Casimir bounds for Cr₁₀Ni₃ as a wheel of 12 with spokes to alternate sites

Sites 1, 2, 3, 5, 6, 7, 9, 10, 11, 13 are Cr³⁺ (s = 3/2); sites 4, 8, 12 are Ni²⁺ (s = 1). H = Σ J Sᵢ·Sⱼ over 18 bonds (model values, cm⁻¹):
J = 20 on 1–2, 2–3, 5–6, 6–7, 9–10, 10–11
J = 10 on 1–13, 3–13, 5–13, 7–13, 9–13, 11–13
J = 8 on 1–12, 3–4, 4–5, 7–8, 8–9, 11–12
Bound E₀, the lowest of its 2.8×10⁷ energies, by splitting H into solvable pieces.

Bounds are rounded outwards (lower ones down, upper ones up). Gaps, the slack and its shares come from the printed numbers.

If H is a sum of pieces, E₀ is at least the sum of their lowest eigenvalues. S(A) sums the spins on the sites A, so S(A)² = Σ s(s+1) + 2Σ Sᵢ·Sⱼ. Two such spins of sizes a and b, coupled to c (written a ⊗ b → c), have S(A)·S(B) = [c(c+1) − a(a+1) − b(b+1)]/2. Images are under the 6 symmetries generated by (1 3)(4 12)(5 11)(6 10)(7 9) and (1 5 9)(2 6 10)(3 7 11)(4 8 12).

Minimizing each bond, E₀ ≥ −6×20×(3/2)×(3/2 + 1) − 6×8×1×(3/2 + 1) − 6×10×(3/2)×(3/2 + 1) = −795. That would need S₁₃·S(1,3,5,7,9,11) = −6×3.75 = −22.5, below its minimum −15.

A star is a site with some of its neighbours. A linear program shares the couplings among stars:
  2 S₁₃·S(1,3,5,7,9,11) ≥ −2×(3/2)×(9 + 1) = −30
  8 S₁·S(2,12,13) ≥ −8×(3/2)×(4 + 1) = −60 [6 images]
  12 S₂·S(1,3) ≥ −12×(3/2)×(3 + 1) = −72; likewise S₆·S(5,7) and S₁₀·S(9,11)
Pairs in several pieces get their full J: 12 + 8 = 20 on 1–2; 8 + 2 = 10 on 1–13 (and pairs equivalent by symmetry). So E₀ ≥ −30 − 6×60 − 3×72 = −606. Bicliques such as S(1,3)·S(2,13) gain nothing.

Any state's mean energy bounds E₀ from above. A collinear state with 2, 4, 6, 8, 10, 12, 13 down satisfies every bond and gives −6×45 − 6×22.5 − 6×12 = −477. In a coupled state Sᵢ acts as gᵢS(A) (projection theorem), with g = 1 at first. Joining A to B adds the energy K times the product S(A)·S(B), where K = Σ J gᵢgⱼ over the bonds between them:
  Align S(1,3) to 3: g = 1/2.
  Align S(4,8,12,13) to 9/2: g = 2/9 for s = 1 and 1/3 for s = 3/2.
  Align S(5,7) to 3: g = 1/2.
  Align S(9,11) to 3: g = 1/2.
  S(9,11) with S₁₀, 3 ⊗ 3/2 → 3/2: product (3.75 − 12 − 3.75)/2 = −6, K = 2×20×(1/2) = 20, energy −120; g scales by (12 − 6)/3.75 = 8/5 and −3/5.
  S(5,7) with S₆, 3 ⊗ 3/2 → 3/2: product (3.75 − 12 − 3.75)/2 = −6, K = 2×20×(1/2) = 20, energy −120; g scales by (12 − 6)/3.75 = 8/5 and −3/5.
  S(5,6,7) with S(9,10,11), 3/2 ⊗ 3/2 → 3: product (12 − 3.75 − 3.75)/2 = 2.25, K = 0, energy 0; g scales by 1/2 and 1/2.
  S(4,8,12,13) with S(5,6,7,9,10,11), 9/2 ⊗ 3 → 3/2: product (3.75 − 24.75 − 12)/2 = −16.5, K = 4×8×(2/9)×(2/5) + 4×10×(1/3)×(2/5) = 368/45, energy −2024/15; g scales by (24.75 − 16.5)/3.75 = 11/5 and −6/5.
  S₂ with S(4…13), 3/2 ⊗ 3/2 → 3: product (12 − 3.75 − 3.75)/2 = 2.25, K = 0, energy 0; g scales by 1/2 and 1/2.
  S(1,3) with S(2,4…13), 3 ⊗ 3 → 0: product (0 − 12 − 12)/2 = −12, K = 2×20×(1/2)×(1/2) + 2×8×(11/45)×(1/2) + 2×10×(11/30)×(1/2) = 703/45, energy −2812/15.
So E₀ ≤ −2×120 − 2024/15 − 2812/15 = −562.4, with S = 0.

method | certified E₀ | relative gap to −578.87
18 bonds | ≥ −795.00 | 37%
+ 87 stars | ≥ −606.00 | 4.7%
+ 6 bicliques | ≥ −606.00 | 4.7%
+ mixtures of S(A)², S(B)², S(A)·S(B) on pairs, ≤ 6 connected sites, stars or bicliques (0.2 s) | ≥ −606.00 | 4.7%
SDP, ⟨O†O⟩ ≥ 0 for O linear in the spins (17 moments, <0.1 s) | ≥ −806.46 | 39%
SDP, O quadratic (566 moments, 0.8 s) | ≥ −580.92 | 0.35%
collinear | ≤ −477.00 | 18%
coupled | ≤ −562.40 | 2.8%
matrix-product state (80 multiplets kept, S = 0, 1 s) | ≤ −578.87 | 0

Uncertified ⟨Sᵢ·Sⱼ⟩, averaged over images, in the matrix-product state (coupled state in brackets): −2.94 (−3.00) on 1–2, −1.80 (−1.47) on 1–12, −2.34 (−2.20) on 1–13. The last split's slack, −578.87 + 606 = 27.13, divides among its pieces by how far their means in that state (from unrounded correlations) exceed their minima:
piece | mean | minimum | share with images
8 S₁·S(2,12,13) | −56.58 | −60 | 76%
12 S₂·S(1,3) | −70.44 | −72 | 17%
2 S₁₃·S(1,3,5,7,9,11) | −28.1 | −30 | 7%